Frustrating spins 1/2 on a triangulated polyhedron with 9 vertices

All 9 sites have spin s = 1/2. H = Σ J Sᵢ·Sⱼ over 21 bonds:
J = 1 on 1–2, 2–3, 2–9, 3–5, 4–5, 5–6, 6–8, 7–8, 8–9
J = x on 1–3, 1–9, 2–5, 2–8, 3–4, 3–6, 3–9, 4–6, 5–8, 6–7, 6–9, 7–9
As x rises from 0, bound the first point x* at which the ground state's total spin changes.

Bounds are rounded outwards (lower ones down, upper ones up), and the intercepts and slopes of the states' lines are rounded up. Percentages come from the printed bounds.

Write H = A + xB. For x ≤ 0, Lieb–Mattis applies to the sublattices {1,3,4,6,7,9} and {2,5,8}, of spins 6×1/2 = 3 and 3×1/2 = 3/2, so S = 3/2. Let E be the lowest energy with S = 3/2, and F that of the other 4 sectors. Certified diagonalization (<0.1 s) gives, at x = 0:
S | multiplets | energy ≥ | slope ⟨B⟩ ≤
1/2 | 42 | −3.246 | 1.412
3/2 | 48 | −3.610 | 2.441
5/2 | 27 | −2.151 | 2.455
7/2 | 8 | −0.117 | 2.867
9/2 | 1 | 2.249 | 3.001

Split B into solvable pieces, with S(…) summing spins:
  0.5 S(1,3,9)² ≥ 0.5×(1/2)×(3/2) = 0.375; likewise S(3,4,6)² and S(6,7,9)²
  0.5 S(2,5,8)² ≥ 0.5×(1/2)×(3/2) = 0.375
Subtract the squares' s(s+1) terms, 6×0.75 = 4.5. So B ≥ 3×0.375 + 0.375 − 4.5 = −3. By Weyl, F ≥ −3.246 − 3x while E's state at x = 0 gives E ≤ −3.609 + 2.441x, so x* ≥ 0.363/5.441 ≥ 0.0667.

E and F are concave, so they lie above their chords and below their states' lines ⟨A⟩ + x⟨B⟩. The spin holds while one of E's lines is under F's chords, and has changed once one of F's lines is under E's chords. A coarse scan first finds the spin changed at x = 0.5, so start there.
x = 0.5: E ≥ −2.557 with line −3.363 + 1.616x, and F ≥ −3.05 (S = 1/2) with line −2.665 − 0.767x.
  −3.609 + 2.441x minus F's chord is −0.363 at 0 and 0.6615 at 0.5, so x* ≥ 0.5×0.363/1.0245 ≥ 0.17.
  −2.665 − 0.767x minus E's chord is 0.945 at 0 and −0.4915 at 0.5, so x* ≤ 0.5×0.945/1.4365 ≤ 0.33.
x = 0.25: E ≥ −3.033 with line −3.568 + 2.144x, and F ≥ −2.978 (S = 1/2) with line −3.103 + 0.503x.
  [0, 0.25] is safe: at worst, at 0.25, −3.032 < −2.978.
  −3.568 + 2.144x minus F's chord is −0.054 at 0.25 and 0.554 at 0.5, so x* ≥ 0.25 + 0.25×0.054/0.608 ≥ 0.272.
  −3.103 + 0.503x minus E's chord is 0.05575 at 0.25 and −0.2945 at 0.5, so x* ≤ 0.25 + 0.25×0.05575/0.35025 ≤ 0.290.
x = 0.3: E ≥ −2.9279 with line −3.5463 + 2.0619x, and F ≥ −2.9628 (S = 1/2) with line −2.987 + 0.081x.
  −3.5463 + 2.0619x minus F's chord is −0.052825 at 0.25 and 0.03507 at 0.3, so x* ≥ 0.25 + 0.05×0.052825/0.087895 ≥ 0.2800.
  −2.987 + 0.081x minus E's chord is 0.06625 at 0.25 and −0.0348 at 0.3, so x* ≤ 0.25 + 0.05×0.06625/0.10105 ≤ 0.2828.
x = 0.281: E ≥ −2.9674 with line −3.5556 + 2.0939x, and F ≥ −2.9659 (S = 1/2) with line −3.0343 + 0.2438x.
  [0.25, 0.281] is safe: at worst, at 0.281, −2.967 < −2.966.
  −3.5556 + 2.0939x minus F's chord is −0.0013141 at 0.281 and 0.03537 at 0.3, so x* ≥ 0.281 + 0.019×0.0013141/0.0366841 ≥ 0.2816.
  −3.0343 + 0.2438x minus E's chord is 0.0016078 at 0.281 and −0.03326 at 0.3, so x* ≤ 0.281 + 0.019×0.0016078/0.0348678 ≤ 0.2819.

So 0.2816 ≤ x* ≤ 0.2819. The width is 0.11% of the lower end, and Weyl's bound reached 24% of that end. To first order in x, S = 1/2 would cross at (−3.246 + 3.61)/(2.441 − 1.412) ≈ 0.354. Classical spins start to cant near 0.232. Further diagonalization finds a ground state with S = 1/2 at x = 0.283, 0.5, 1, 1.5, 2, 3, 5 and 10.